Density-matrix bounds for aminoborane (H₂BNH₂) as its N–H bonds stretch, (8e, 8o)

The model geometry is planar C2v, with these bond lengths in Å: B–N 1.39; B–H1, B–H2 1.21; N–H3, N–H4 1.01. Angles: H1–B–N 119°, H3–N–B 123°. From there N–H3 and N–H4 are set to r = 0.9, 1.01, 1.2, 1.5, 1.7, 2 and 2.5 Å, the pieces moving rigidly. At each point H is the Coulomb Hamiltonian of 8 electrons in the 8 natural orbitals of a ¹A₁ CASSCF/def2-SVP solution, with 4 inner orbitals (3 a₁, 1 b₂) kept full. This finite model is defined by its integrals in double precision, and its lower bounds say nothing about the continuum.

Orbitals at 1.01 Å (C2v labels; main atomic weights; outer means beyond the valence shells):
1 (a₁): σ(B–N); N 2s 56%, B 2p 22%
2 (a₁): σ(B–N, N–H); N 2p 59%, H3/H4 1s 27%
3 (b₂): σ(N–H); N 2p 60%, H3/H4 1s 38%
4 (b₁): π(B–N); N 2p 81%, B 2p 18%
5 (b₁): partly outer N p
6 (a₁): σ*(N–H); H3/H4 1s 56%, N 2p 19%
7 (b₂): σ*(N–H); H3/H4 1s 55%, N 2p 34%
8 (a₁): σ*(B–N); B 2p 33%, B 2s 23%, N 2s 21%, non-valence 11%

E(r) is H's lowest singlet eigenvalue, in millihartree (mEh) from −81.433 hartree. The correlation energy will mean its depth below the restricted Hartree–Fock solution of H that is reached from Φ, the closed-shell determinant of these orbitals with most weight in that state. How do the lower bounds hold up along this path, and do MP2 or coupled cluster fall below them?

Energy bounds are rounded outwards (lower ones down, upper ones up), and MP2, CCSD and CCSD(T) energies towards E. The bounds' gaps, and the percentages that follow, come from the printed numbers.

⟨H⟩ is linear in the one- and two-electron density matrices (the moments), so its minimum under conditions that every state obeys is a lower bound, here certified in interval arithmetic. The minimizing moments are called the optimum. With annihilators a, occupations n = a†a and their total N, ⟨B†B⟩ ≥ 0 for any linear combination B of monomials aa (D), a†a† (Q) or a†a (G). For aaa (T1) or a†aa (T2), the three-electron terms cancel in ⟨B†B + BB†⟩ ≥ 0. The moments are spin-invariant, and obey the sum rules ⟨X(N − 8)⟩ = ⟨XS_z⟩ = 0 for X = 1 or a†a.

Full CI gives the trial state Ψ (¹A₁), which is numerically exact, so the gaps below are the lower bounds' own slack.
r | natural occupations | weight of Φ | correlation energy | E ≤
0.9 Å | 1.99 1.98 1.98 1.97 0.03 0.02 0.02 0.02 | 0.96 | 101 | −78.872
1.01 Å | 1.99 1.98 1.98 1.97 0.03 0.02 0.02 0.02 | 0.96 | 109 | −109.351
1.2 Å | 1.98 1.97 1.97 1.96 0.04 0.03 0.03 0.02 | 0.94 | 125 | −71.783
1.5 Å | 1.98 1.96 1.93 1.91 0.08 0.07 0.04 0.02 | 0.90 | 153 | 49.155
1.7 Å | 1.98 1.96 1.89 1.85 0.15 0.11 0.04 0.02 | 0.85 | 177 | 123.258
2 Å | 1.98 1.96 1.79 1.66 0.34 0.21 0.04 0.02 | 0.72 | 217 | 201.961
2.5 Å | 1.98 1.96 1.94 1.08 0.92 0.06 0.03 0.02 | 0.50 | 290 | 248.178

Lower bounds, with each gap as a share of the correlation energy:
r | DQ | DQG | DQG+T1 | DQG+T1+T2
0.9 Å | −706 (621%) | −87.85 (8.9%) | −81.74 (2.8%) | −79.140 (0.27%)
1.01 Å | −789 (624%) | −120.08 (9.8%) | −112.75 (3.1%) | −109.694 (0.31%)
1.2 Å | −837 (612%) | −85.77 (11%) | −76.39 (3.7%) | −72.296 (0.41%)
1.5 Å | −816 (565%) | 29.28 (13%) | 41.82 (4.8%) | 48.291 (0.56%)
1.7 Å | −805 (524%) | 99.5 (13%) | 113.97 (5.2%) | 122.134 (0.64%)
2 Å | −830 (476%) | 174.0 (13%) | 190.39 (5.3%) | 200.568 (0.64%)
2.5 Å | −854 (380%) | 233.83 (4.9%) | 242.11 (2.1%) | 247.628 (0.19%)
mean seconds | 0.04 | 0.09 | 0.2 | 1.3

Next is the DQG optimum, uncertified. An eigenvalue is the least value of a condition's mean square over B with coefficients of norm 1 (– if above −10⁻⁵).
r | DQG gap | largest difference from Ψ's occupations | T1 eigenvalue | T2 eigenvalue | gap closed by T1
0.9 Å | 8.978 | 0.0037 | −0.0048 | −0.0079 | 68%
1.01 Å | 10.729 | 0.0044 | −0.0060 | −0.0098 | 68%
1.2 Å | 13.987 | 0.0058 | −0.0086 | −0.013 | 67%
1.5 Å | 19.875 | 0.012 | −0.013 | −0.018 | 63%
1.7 Å | 23.758 | 0.023 | −0.017 | −0.023 | 61%
2 Å | 27.961 | 0.046 | −0.023 | −0.030 | 59%
2.5 Å | 14.348 | 0.056 | −0.015 | −0.022 | 58%

At 1.01 Å, Ψ has the leading weights |22220000⟩ 0.957, |22202000⟩ 0.0064, |21120110⟩ 0.0052 (digits are occupations of that point's natural orbitals, in order). The DQG optimum violates T1, for example on orbitals 1 [σ(B–N)], 3 [σ(N–H)] and 7 [σ*(N–H)]. Take B₁ = a₃↑a₁↓a₁↑ and B₂ = a₇↓a₇↑a₃↑ (braces are anticommutators).
rounded mean of | Ψ | DQG
{B₁†, B₁} = n₁↑n₁↓n₃↑ + (1−n₁↑)(1−n₁↓)(1−n₃↑) = 1 − n₁↑ − n₁↓ − n₃↑ + n₁↑n₁↓ + n₁↑n₃↑ + n₁↓n₃↑ | 0.9774 | 0.9815
{B₂†, B₂} = n₃↑n₇↑n₇↓ + (1−n₃↑)(1−n₇↑)(1−n₇↓) | 0.0017 | 0.0006
{B₁†, B₂} = [n₃↑ + (1−n₃↑)]a†₁↑a†₁↓a₇↓a₇↑ = a†₁↑a†₁↓a₇↓a₇↑ | −0.0143 | −0.0490
In the last column the cross term's size exceeds the Cauchy–Schwarz limit √(0.9815×0.0006) = 0.0243. For B = B₁ + 14B₂, ⟨B†B + BB†⟩ = 0.9815 + 196×0.0006 − 28×0.0490 = −0.2729, against 0.9102 in Ψ. Alone, this 2×2 block gives E ≥ −119.99, closing 0.8% of the gap.

That optimum also violates T2, for example on orbitals 2 [σ(B–N, N–H)], 3 [σ(N–H)] and 6, 7 [σ*(N–H)]. Take B₁ = a†₃↓a₆↑a₃↑ and B₂ = a†₂↓a₇↑a₃↑.
rounded mean of | Ψ | DQG
{B₁†, B₁} = n₃↑(1−n₃↓)n₆↑ + (1−n₃↑)n₃↓(1−n₆↑) = n₃↓ − n₃↑n₃↓ + n₃↑n₆↑ − n₃↓n₆↑ | 0.0073 | 0.0052
{B₂†, B₂} = (1−n₂↓)n₃↑n₇↑ + n₂↓(1−n₃↑)(1−n₇↑) | 0.0019 | −0.0003
{B₁†, B₂} = −[n₃↑ + (1−n₃↑)]a†₂↓a†₆↑a₇↑a₃↓ = −a†₂↓a†₆↑a₇↑a₃↓ | −0.0019 | −0.0021
The last column's −0.0003 for B₂ is already impossible, and the cross term makes it worse. For B = B₁ + 2B₂, ⟨B†B + BB†⟩ = 0.0052 − 4×0.0003 − 4×0.0021 = −0.0044, against 0.0073 in Ψ. Alone, this 2×2 block gives E ≥ −120.05, closing 0.3% of the gap.

At 2 Å, where the DQG gap is largest in mEh, Ψ has the leading weights |22220000⟩ 0.722, |22111100⟩ 0.096, |22202000⟩ 0.066. The DQG optimum violates T1, for example on orbitals 4 [σ(N–H)] and 5, 6 [σ*(N–H)]. Take B₁ = a₆↑a₅↓a₅↑ and B₂ = a₆↑a₄↓a₄↑.
rounded mean of | Ψ | DQG
{B₁†, B₁} = n₅↑n₅↓n₆↑ + (1−n₅↑)(1−n₅↓)(1−n₆↑) = 1 − n₅↑ − n₅↓ − n₆↑ + n₅↑n₅↓ + n₅↑n₆↑ + n₅↓n₆↑ | 0.755 | 0.729
{B₂†, B₂} = n₄↑n₄↓n₆↑ + (1−n₄↑)(1−n₄↓)(1−n₆↑) | 0.071 | 0.057
{B₁†, B₂} = [n₆↑ + (1−n₆↑)]a†₅↑a†₅↓a₄↓a₄↑ = a†₅↑a†₅↓a₄↓a₄↑ | −0.229 | −0.228
In the last column the cross term's size exceeds the Cauchy–Schwarz limit √(0.729×0.057) = 0.204. For B = B₁ + 3B₂, ⟨B†B + BB†⟩ = 0.729 + 9×0.057 − 6×0.228 = −0.126, against 0.020 in Ψ. Alone, this 2×2 block gives E ≥ 174.2, closing 0.7% of the gap.

That optimum also violates T2, for example on orbitals 2 [π(B–N)], 5 [σ*(N–H)] and 7 [π*(B–N)]. For B = a†₅↓a₇↑a₂↑, {B†, B} = n₂↑(1−n₅↓)n₇↑ + (1−n₂↑)n₅↓(1−n₇↑) = n₅↓ − n₂↑n₅↓ + n₂↑n₇↑ − n₅↓n₇↑ has the mean 0.002 in Ψ, but −0.005 in that optimum. Alone, this inequality gains next to nothing.

At 2.5 Å, Ψ has the leading weights |22220000⟩ 0.504, |22202000⟩ 0.432, |22111100⟩ 0.014. The DQG optimum violates T1, for example on orbitals 2 [π(B–N)], 4 [nonbonding] and 7 [π*(B–N)]. For B = a₇↑a₄↑a₂↑, {B†, B} = n₂↑n₄↑n₇↑ + (1−n₂↑)(1−n₄↑)(1−n₇↑) = 1 − n₂↑ − n₄↑ − n₇↑ + n₂↑n₄↑ + n₂↑n₇↑ + n₄↑n₇↑ has the mean 0.001 in Ψ, but −0.010 in that optimum. Alone, this inequality gives E ≥ 233.92, closing 0.6% of the gap.

MP2, CCSD (iterated from the CISD amplitudes) and CCSD(T) are floating-point values for the same H, on the restricted Hartree–Fock solution that Φ relaxes to. A value below a lower bound is marked with the first rung that shows it. Unmarked values lie above E.
r | HOMO–LUMO gap (hartree) | MP2 | CCSD | CCSD(T)
0.9 Å | 1.09 | −71.2 | −78.40 | −78.51
1.01 Å | 1.07 | −100.4 | −108.73 | −108.90
1.2 Å | 0.91 | −60.0 | −70.80 | −71.12
1.5 Å | 0.64 | 69.0 | 51.2 | 50.34
1.7 Å | 0.52 | 153.4 | 127.1 | 124.95
2 Å | 0.34 | 260.8 | 211.9 | 204.9
2.5 Å | 0.16 | 316.4 | 248.80 | 246.1 < DQG+T1+T2
CCSD(T) is below this H's exact energy at 2.5 Å, by at least 247.628 − 246.1 = 1.528 mEh (0.53% of the correlation energy).

One point's lower bound and another's upper bound enclose E(2.5 Å) − E(1.01 Å), which the trial energies put at 357.529.
conditions | at least | at most | width over that
DQG | 233.83 − (−109.351) = 343.181 | 248.178 − (−120.08) = 368.258 | 7.0%
DQG+T1 | 242.11 − (−109.351) = 351.461 | 248.178 − (−112.75) = 360.928 | 2.6%
DQG+T1+T2 | 247.628 − (−109.351) = 356.979 | 248.178 − (−109.694) = 357.872 | 0.25%
DQG proves that 1.01 Å is the lowest of these points in this orbital space, whereas DQ cannot rule out 0.9 Å, 1.2 Å, 1.5 Å, 1.7 Å, 2 Å or 2.5 Å.